Onsager's bound for 12 ions in a round harmonic trap

12 classical point ions move in three dimensions, each of charge q = 1. A pair at distance r has the energy qq′/r, and the trap gives each particle ρ²/2, where ρ is its distance from the centre. Enclose the lowest energy E₀.

Bounds are rounded outwards (lower ones down, upper ones up). Gaps come from the printed bounds.

Onsager's idea is to smear each charge over a ball of radius a. By Newton's theorem that can only lower the repulsions, and it adds the self-energy 3q²/(5a). The result is a charged fluid, whose energy is convex in its density, so it can't lie below the fluid's equilibrium.

The fluid. A layer that encloses the charge y balances at ρ³ = y, and adds (3/2)(y²)^(1/3) per unit charge, whose integral is 0.9(y⁵)^(1/3). Here y runs from 0 to 12, so ρ runs from 0 to 2.2894 and the energy is 56.608.

Smearing also raises a particle's trap energy by (3/10)qa². The two costs are least at a³ = q, when the ball has the fluid's density, and then total 0.9q²/a. So a = 1, and with the unrounded a each particle costs 0.9. Subtracting 10.800 gives E₀ ≥ 45.808.

The best of 300 numerical descents gives 45.808 ≤ E₀ ≤ 46.089. Its particles lie at these ρ:
fluid | crystal | 2a | median distance to the nearest particle
0.00–2.29 | 12 at 1.60 | 2.00 | 1.68

Overlapping balls account for 10.6% of the gap (uncertified, from unrounded values): 30 pairs within 2.00, the closest at 1.68. The rest is the smeared crystal's energy above the fluid's. Relative to the correlation energy, 10.52, by which the crystal undercuts the 56.608 of the fluid, the gap is 2.7%. Other shapes, each at its best size, do no better:
smearing | lower bound | gap
hollow spheres | 45.268 | 7.8%
Gaussian clouds | 45.441 | 6.2%

By the virial theorem the trap holds a third of E₀, so in any ground state its energy is between 15.269 and 15.363, and the root-mean-square ρ between 1.5952 and 1.6002.